Bounds on the pair-binding energy of a cuboctahedron in the attractive Hubbard model

The 12 sites have one orbital each, and the 24 bonds are 1–2–3, 4–5, 6–7, 8–9–10, 11–12, 1–3, 1–4, 1–5, 2–6, 2–8, 3–9, 3–10, 4–6, 4–7, 5–10, 5–12, 6–8, 7–11, 7–12, 8–11, 9–11 and 10–12. The Hamiltonian is H = −t Σ hᵢⱼ + U Σ nᵢ↑nᵢ↓, where hᵢⱼ = Σσ (c†ᵢσ cⱼσ + h.c.) hops along a bond. Here t = 1 and U = −4, so energies are in units of t.

E(N) is the lowest energy of this finite lattice model with N electrons and any spin. We bound Δ = E(10) + E(8) − 2E(9).

Bounds are rounded outwards (lower ones down, upper ones up, after a tiny safety margin that can shift even round values). Differences and percentages come from the printed numbers.

The one-electron levels are −4, −2 (three times), 0 (three times) and 2 (five times), so nine free electrons leave an open shell, with one in the three orbitals at 0.

energy | N = 8 | N = 9 | N = 10 | second difference
free electrons | −20.000 | −20.000 | −20.000 | 0.000
least interaction energy | −16 | −16 | −20 | −4
best determinant found (upper bounds) | −25.333 | −26.877 | −29.608 | −1.187
Lanczos vector (upper bounds) | −27.124 | −28.541 | −31.318 | −1.360

The Lanczos vectors have spins 0, 1/2 and 0. To prove Δ < 0, a lower bound on E(9) must exceed the mean of its neighbours' upper bounds, −29.221. For each N we minimize ⟨H⟩ over moments for which ⟨A†B⟩ is a positive semidefinite matrix and ⟨A†(Σnᵢ − N)⟩ = 0, averaging over the 48 permutations of the sites that preserve H, and verify the dual solution in interval arithmetic. For N = 9 every multiplet has a member with total Sᶻ = ½, so that is fixed too. Rung 0 draws A and B from 1, cᵢσ, nᵢ, nᵢ↑nᵢ↓, cᵢ↑cᵢ↓ and the spins Sᵢ, and each later rung adds a family, all together with adjoints, spin-rotated images and i ↔ j.

rung | added | most moments | seconds | E(8) ≥ | E(9) ≥ | E(10) ≥ | Δ ≥ | Δ ≤
0 | – | 43 | 0.3 | −36.001 | −36.001 | −40.001 | −18.920 | 13.560
1 | nᵢ↓cᵢ↑ on the 12 sites | 59 | 0.2 | −28.142 | −30.288 | −32.873 | −3.933 | 2.134
2 | c†ⱼ↓cᵢ↑cᵢ↓ on the 24 bonds | 160 | 0.7 | −28.116 | −30.168 | −32.833 | −3.867 | 1.894
3 | nᵢcⱼ↑ on the 24 bonds | 323 | 1.9 | −27.603 | −29.423 | −31.926 | −2.447 | 0.404
4 | c†ᵢσ cⱼσ′ and cᵢσ cⱼσ′ on the 24 bonds | 479 | 3.5 | −27.590 | −29.412 | −31.908 | −2.416 | 0.382
5 | Sᶻᵢcⱼ↑ + S⁻ᵢcⱼ↓ on the 24 bonds | 709 | 9.2 | −27.541 | −29.373 | −31.869 | −2.328 | 0.304

No rung decides the sign of Δ, which the trial states put at −1.360. The last brackets on the three energies are 0.417, 0.832 and 0.551 wide, which makes that on Δ 2.632 wide, or 194% of the trial states' |Δ|.

Rung 5 gives these bounds when it is told less about the sector. With only the mean number fixed, it admits an equal mixture of 8 and 10 electrons, so no list of operators could prove Δ < 0.

rung 5 with | E(8) ≥ | E(9) ≥ | E(10) ≥ | Δ ≥ | Δ ≤
no condition on Sᶻ | −27.541 | −29.812 | −31.869 | −2.328 | 1.182
only ⟨Σnᵢ⟩ = N | −27.543 | −29.812 | −31.869 | −2.330 | 1.182

These are some of the last rung's uncertified moments, with the symmetry-averaged trial states' in brackets.

moment | N = 8 | N = 9 | N = 10
⟨n₁⟩ | 0.667 (0.667) | 0.750 (0.750) | 0.833 (0.833)
Σ⟨nᵢ↑nᵢ↓⟩ | 2.428 (2.286) | 2.846 (2.613) | 3.476 (3.388)

Around other electron numbers, rung 5 gives:

N | E(N) ≥ | E(N) ≤ | Δ ≥ | trial Δ | Δ ≤
5 | −18.065 | −17.426 | – | – | –
6 | −21.598 | −21.192 | 0.081 | 1.446 | 2.258
7 | −24.238 | −23.512 | −2.115 | −1.292 | 0.160
8 | −27.541 | −27.124 | 0.637 | 2.195 | 3.029
9 | −29.373 | −28.541 | −2.328 | −1.360 | 0.304
10 | −31.869 | −31.318 | −0.275 | 1.557 | 2.659
11 | −33.538 | −32.538 | −2.515 | −1.397 | 0.603
12 | −35.722 | −35.155 | −0.311 | 1.585 | 2.719
13 | −37.083 | −36.187 | – | – | –